Anisotropic two-photon Rabi model: sixth level of a sector

A doublet (σz = ±1, σ₊ = σ₋† = |↑⟩⟨↓|) couples to an untruncated oscillator a. In units of a's quantum,
H = a†a + σz + 0.3(a²σ₊ + a†²σ₋) + 0.2(a†²σ₊ + a²σ₋).
Enclose the sixth-lowest eigenvalue E among the states that H connects to |0,↓⟩ (no quanta).

Bounds are rounded outwards (lower ones down, upper ones up). Gaps come from the printed numbers.

a²σ₊ annihilates |0,↓⟩, and a†²σ₊ and a†²σ₋ alternately generate |0,↓⟩, |2,↑⟩, |4,↓⟩, |6,↑⟩, |8,↓⟩, …. In this chain d(n) = ⟨n|H|n⟩ and β(n) = ⟨n−1|H|n⟩², counting sites from 0.
|4j,↓⟩: d(2j) = 4j − 1, β(2j) = 0.09(4j)(4j−1).
|4j+2,↑⟩: d(2j+1) = (4j+2) + 1 = 4j + 3, β(2j+1) = 0.04(4j+2)(4j+1).
Thus d = −1, 3, 3, 7, 7, 11, 11, 15, … and β = 0, 0.08, 1.08, 1.2, 5.04, 3.6, 11.88, 7.28, ….

For any weight q > 0, a link can lower the energy by at most qψ(n)² + (β/q)ψ(n−1)², by a completed square. So H ≥ diag R, with R(n) = d(n) − q(n) − β(n+1)/q(n+1) and q(0) = 0. For the tail, q(2j) = 0.25(4j) and q(2j+1) = 0.25(4j+2) give
R(2j) = 4j − 1 − 0.25(4j) − 0.16(4j+1) = 2.36j − 1.16,
R(2j+1) = 4j + 3 − 0.25(4j+2) − 0.36(4j+3) = 1.56j + 1.42.
Beyond site 15, R(n) ≥ R(17) = 13.9 ≥ x = 8.919, so there the pivots of H − x, eliminated inwards by p(n) = d(n) − x − β(n+1)/p(n+1), are at least q(n). From q(16) = 8, rounding down:
p(15): 22.081 − 89.28/8 → 10.921
p(14): 18.081 − 34.8/10.921 → 14.894
p(13): 18.081 − 68.04/14.894 → 13.512
p(12): 14.081 − 26/13.512 → 12.156
p(11): 14.081 − 49.68/12.156 → 9.994
p(10): 10.081 − 18.48/9.994 → 8.231
p(9): 10.081 − 34.2/8.231 → 5.925
p(8): 6.081 − 12.24/5.925 → 4.015
p(7): 6.081 − 21.6/4.015 → 0.701
p(6): 2.081 − 7.28/0.701 → −8.305
p(5): 2.081 + 11.88/8.305 → 3.511
p(4): −1.919 − 3.6/3.511 → −2.945
p(3): −1.919 + 5.04/2.945 → −0.208
p(2): −5.919 + 1.2/0.208 → −0.15
p(1): −5.919 + 1.08/0.15 → 1.281
p(0): −9.919 − 0.08/1.281 → −9.982
With five negative pivots, Sylvester's law of inertia allows at most five levels below x, so E ≥ 8.919.

Cutting the chain after site 15 can only raise each level (Ritz). At x = 8.921, rounding up:
p(15): 22.079 → 22.079
p(14): 18.079 − 34.8/22.079 → 16.503
p(13): 18.079 − 68.04/16.503 → 13.957
p(12): 14.079 − 26/13.957 → 12.217
p(11): 14.079 − 49.68/12.217 → 10.013
p(10): 10.079 − 18.48/10.013 → 8.234
p(9): 10.079 − 34.2/8.234 → 5.926
p(8): 6.079 − 12.24/5.926 → 4.014
p(7): 6.079 − 21.6/4.014 → 0.698
p(6): 2.079 − 7.28/0.698 → −8.35
p(5): 2.079 + 11.88/8.35 → 3.502
p(4): −1.921 − 3.6/3.502 → −2.948
p(3): −1.921 + 5.04/2.948 → −0.211
p(2): −5.921 + 1.2/0.211 → −0.233
p(1): −5.921 + 1.08/0.233 → −1.285
p(0): −9.921 + 0.08/1.285 → −9.858
Six are negative, so E < 8.921.

Likewise, with more digits and enough sites to converge, for levels 1 to 7:
level | uncoupled | lower | upper
1 | −1 | −1.0214 | −1.0213
2 | 3 | 1.8169 | 1.8170
3 | 3 | 3.7044 | 3.7045
4 | 7 | 4.6800 | 4.6801
5 | 7 | 6.8677 | 6.8678
6 | 11 | 8.9198 | 8.9199
7 | 11 | 9.8977 | 9.8978
Levels 3 and 4 stay at least 0.975 apart.

Levels 5 to 7 have the mean spacing D ≈ 1.52. Each row is a separate certificate, whose pivots keep more digits than the worked ones.
last site kept | lower (pivots) | upper (chain cut there) | gap/D | time
5 | 5.92 (tail) | 11.93 | 4.0 | 3 ms
7 | 7.66 (tail) | 9.40 | 1.1 | 4 ms
9 | 8.55 | 9.06 | 0.34 | 4 ms
12 | 8.9141 | 8.9230 | 0.0059 | 4 ms
16 | 8.919887 | 8.919898 | 7.2e-6 | 4 ms
19 | 8.919894176 | 8.919894237 | 4.0e-8 | 4 ms
(tail): set by the least R further out.

The uncertified eigenvector's largest weights are 32% on |6,↑⟩, 18% on |8,↓⟩ and 18% on |16,↓⟩, with ⟨a†a⟩ ≈ 10.9 and ⟨σz⟩ ≈ 0.155.